An electron around a charged core in a spherical shell with a Robin wall: local-energy bounds

In effective atomic units, H = −½∇² − 2/r acts in the 3D continuum region 2 < r < 6, with ∂ψ/∂r = −0.25ψ at r = 2 and ψ = 0 at r = 6. Bound E, the lowest level with ℓ = 0, from both sides. Levels are counted within that sector.

Bounds, including intermediate ones, are rounded outwards (lower ones down, upper ones up). Gaps and shortfalls come from the printed numbers.

Since −2/r ≥ −1, and the lowest level without it is at least 0.1286, E ≥ −0.8714.

Put r = 2 + 4x and write the radial function as f(x)/r. On 0 < x < 1,
  Hf = [−(1 + 2x)f″ − 32f]/(32 + 64x).
The boundary conditions are f′(0) = f(0) and f(1) = 0. If f > 0 inside, E lies between the extremes of the local energy e = Hf/f (Barta). For e to stay finite, f needs f″(1) = 0.

For f = a₀ + a₁x + a₂x² + a₃x³ that means a₀ − a₁ = 0, a₀ + a₁ + a₂ + a₃ = 0 and a₂ + 3a₃ = 0, so f = 1 + x − 3x² + x³ = (1 − x)(1 + 2x − x²). Then e = (−13 − 26x + 16x²)/(16 + 64x + 48x² − 32x³), which is least at x = 0 and greatest at x = 1, so −0.8125 ≤ E ≤ −23/96.

Degree 4 allows:
  f = (1 − x)(1 + 2x − 4x² + 2x³) = 1 + x − 6x² + 6x³ − 2x⁴,
  f′ = 1 − 12x + 18x² − 8x³,
  f″ = −12 + 36x − 24x²,
  (32 + 64x)·Hf = −20 − 44x + 144x² − 144x³ + 64x⁴,
  e = (−5 − 16x + 20x² − 16x³)/(8 + 32x − 48x³ + 32x⁴).
Expand both polynomials in x^j(1 − x)^(4 − j):
j | numerator | denominator | ratio
0 | −5 | 8 | −0.625
1 | −36 | 64 | −0.563
2 | −58 | 144 | −0.403
3 | −44 | 80 | −0.550
4 | −17 | 24 | −0.708
The denominators are positive, so f has no other zero and e is a weighted mean of the ratios. Rows 4 and 2, rounded outwards, prove −0.709 ≤ E ≤ −0.402. Subdivision sharpens that to −0.709 ≤ E ≤ −0.496, with e least at x = 1.

Degree 5 does better:
  f = (1 − x)(1 + 2x − 5x² + 4x³ − x⁴) = 1 + x − 7x² + 9x³ − 5x⁴ + x⁵,
  f′ = 1 − 14x + 27x² − 20x³ + 5x⁴,
  f″ = −14 + 54x − 60x² + 20x³,
  (32 + 64x)·Hf = −18 − 58x + 176x² − 188x³ + 120x⁴ − 32x⁵,
  e = (−9 − 38x + 50x² − 44x³ + 16x⁴)/(16 + 64x − 16x² − 96x³ + 112x⁴ − 32x⁵).
Expand both polynomials in x^j(1 − x)^(5 − j):
j | numerator | denominator | ratio
0 | −9 | 16 | −0.5625
1 | −83 | 144 | −0.5764
2 | −192 | 400 | −0.4800
3 | −212 | 400 | −0.5300
4 | −119 | 208 | −0.5721
5 | −25 | 48 | −0.5208
Rows 1 and 2 prove −0.5764 ≤ E ≤ −0.4800. Subdivision sharpens that to −0.5640 ≤ E ≤ −0.5208, with e least near x = 0.03.

The next level in the sector is Δ ≈ 0.733 higher. Polynomials fitted to flatten e about a numerical solution's energy, checked exactly, give:
degree | lower | upper | gap/Δ | seconds
5 | −0.557 | −0.528 | 0.040 | 0.01
7 | −0.5462 | −0.5382 | 0.011 | 0.009
9 | −0.54259 | −0.54208 | 7.0e-4 | 0.01
11 | −0.542347 | −0.542330 | 2.3e-5 | 0.02
14 | −0.542338925 | −0.542338830 | 1.3e-7 | 0.02

At E ≈ −0.5423 the eigenfunction's series begins 1 + x − 7.32x² + 8.23x³ + 3.60x⁴ − 23.1x⁵, and f begins 1 + x − 7x² + 9x³ − 5x⁴ + x⁵. The printed f of degree 5 has ⟨r⟩ ≈ 3.024, against 3.005 for the eigenfunction (both uncertified). Its bounds are 0.059 Δ apart, while its mean energy is only 2.2e-4 Δ above E (from unrounded values). The comparison bound falls short of the best upper bound by 0.45 Δ (potential's minimum).

The sector's lowest level of H + gr² is concave in g, with slope ⟨r²⟩. Local-energy bounds put it above −0.532812 at g = 0.001, above −0.551931 at g = −0.001 and below −0.542338 at g = 0. The two chords give 9.526 ≤ ⟨r²⟩ ≤ 9.593.